Onsager's bound for At

In atomic units and in the continuum, 85 electrons around a fixed charge 85 have H = Σ (pᵢ²/2 − 85/rᵢ) + Σ 1/rᵢⱼ, with 3570 pairs. Bound the lowest energy E.

Final and intermediate bounds are rounded outwards (lower ones down, upper ones up), with their coefficients rounded in the safe direction. Gaps and percentages come from the printed numbers.

1. Bare shells. The repulsion is positive and can be dropped. The levels −7225/(2n²), with 2n² places each, fill as 2, 8, 18, 32, 25, so E ≥ −(7225/2)·(2 + 8/4 + 18/9 + 32/16 + 25/25) = −65025/2 ≥ −32520.

2. Screened shells. Let v = δ/(e^(δr) − 1). Lowering the centrifugal 1/r² to v² + δv makes −85v solvable (Eckart), with levels −(85/n − nδ/2)²/2 for all ℓ < n. Once n²δ ≥ 170 a level counts as 0, which is higher. Their filled sum is at least
S = −(85 − δ/2)² − 4(85/2 − δ)² − 9(85/3 − 3δ/2)² − 16(85/4 − 2δ)² = −28900 + 2550δ − 177δ²/2, if δ ≥ 6.8, which unbinds n = 5 and leaves 25 of the 85 at zero energy.
A cloud with potential Q(1/r − v) turns p²/2 − 85/r into Q/85 of the screened operator plus 1 − Q/85 of the bare one, and each is filled separately.

3. Onsager's inequality. The kernel (1 − e^(−μr))/r < 1/r is positive definite, and completing its square about a potential u(r)/r with u(0) = 0 gives Σ 1/rᵢⱼ ≥ Σ u(rᵢ)/rᵢ − ½∫(u′² + u″²/μ²)dr − 85μ/2. For u = Q(1 − rv) the integral term is Q²(δ + δ³/(5μ²))(15 − π²)/36, and (15 − π²)/36 < 1/7. The best μ/δ is near (4Q²/2975)^(1/3). The rows show the best Q from a scan of integers, and a few others.
Q = 42, μ = 1.3δ: E ≥ (42/85)S − (43/85)·32520 − (1764/7 + 1764/(35·1.3²) + 85·1.3/2)δ ≥ −30740 + 922.9δ − 43.73δ², at least −25880 for δ = 11.
Q = 63, μ = 1.7δ: E ≥ (63/85)S − (22/85)·32520 − (3969/7 + 3969/(35·1.7²) + 85·1.7/2)δ ≥ −29840 + 1211δ − 65.60δ², at least −24260 for δ = 9.2.
Q = 85, μ = 2.1δ: E ≥ S − (7225/7 + 7225/(35·2.1²) + 85·2.1/2)δ ≥ −28900 + 1381δ − 88.5δ², at least −23520 for δ = 7.8.

4. A trial state. For this bound, take the filling 1s² 2p⁶ 2s² 3d¹⁰ 3s² 3p⁶ 4f¹⁴ 4s² 4p⁶ 4d¹⁰ 5g¹⁸ 5s² 5p⁵, which needn't be the atom's own. Average over determinants and drop exchange. By Newton's theorem each pair repels by at most ⟨1/r⟩ of its later member, so each subshell sees a point charge Z* and can be hydrogenic. Within a nodeless one there is a further factor 1 − C(4n, 2n)/16ⁿ, at most 5/8 for 1s, 0.73 for 2p, 0.78 for 3d, 0.81 for 4f and 0.83 for 5g. Some combination of hydrogenic 2p, 3p, 4p and 5p is orthogonal to the 2p, 3p and 4p already chosen, and serves as 5p with energy at most −Z*²/50; likewise for 2s, 3s, 3p, 4s, 4p, 4d and 5s.
1s²: Z* = 85 − 5/16 = 84.6875, energy −2·84.6875²/2 ≤ −7171
2p⁶: Z* = 85 − 2 − 2.5·0.73 = 81.175, energy −6·81.175²/8 ≤ −4942
2s²: Z* = 85 − 8 − 0.5 = 76.5, energy −2·76.5²/8 ≤ −1463
3d¹⁰: Z* = 85 − 10 − 4.5·0.78 = 71.49, energy −10·71.49²/18 ≤ −2839
3s²: Z* = 85 − 20 − 0.5 = 64.5, energy −2·64.5²/18 ≤ −462
3p⁶: Z* = 85 − 22 − 2.5 = 60.5, energy −6·60.5²/18 ≤ −1220
4f¹⁴: Z* = 85 − 28 − 6.5·0.81 = 51.735, energy −14·51.735²/32 ≤ −1170
4s²: Z* = 85 − 42 − 0.5 = 42.5, energy −2·42.5²/32 ≤ −112
4p⁶: Z* = 85 − 44 − 2.5 = 38.5, energy −6·38.5²/32 ≤ −277
4d¹⁰: Z* = 85 − 50 − 4.5 = 30.5, energy −10·30.5²/32 ≤ −290
5g¹⁸: Z* = 85 − 60 − 8.5·0.83 = 17.945, energy −18·17.945²/50 ≤ −115
5s²: Z* = 85 − 78 − 0.5 = 6.5, energy −2·6.5²/50 ≤ −1.6
5p⁵: Z* = 85 − 80 − 2 = 3, energy −5·3²/50 = −0.9
The sum is −20063.5, and rounding up, E ≤ −20060.

Result: −23520 ≤ E ≤ −20060. Relative to the trial state's total binding, 20060, the gaps are 62.1% (no repulsion) and 17.2% (Onsager). Screening with Q = 85 closes 72.2% of the first gap.

Uncertified slack: at Q = 85 and δ = 7.8 the true one-particle levels are 1s² −3289, 2s² −602, 2p⁶ −597, 3s² −138, 3p⁶ −134, 3d¹⁰ −124, 4s² −16, 4p⁶ −13, 4d¹⁰ −5.3, with 39 left near zero. They sum to about −13847, against S ≈ −14394, so step 2 loses 547. A numerical mean field with exchange gives −21267, which is 1207 below the trial bound. That leaves 1706 of the gap 3460 to Onsager's step and that estimate's own error.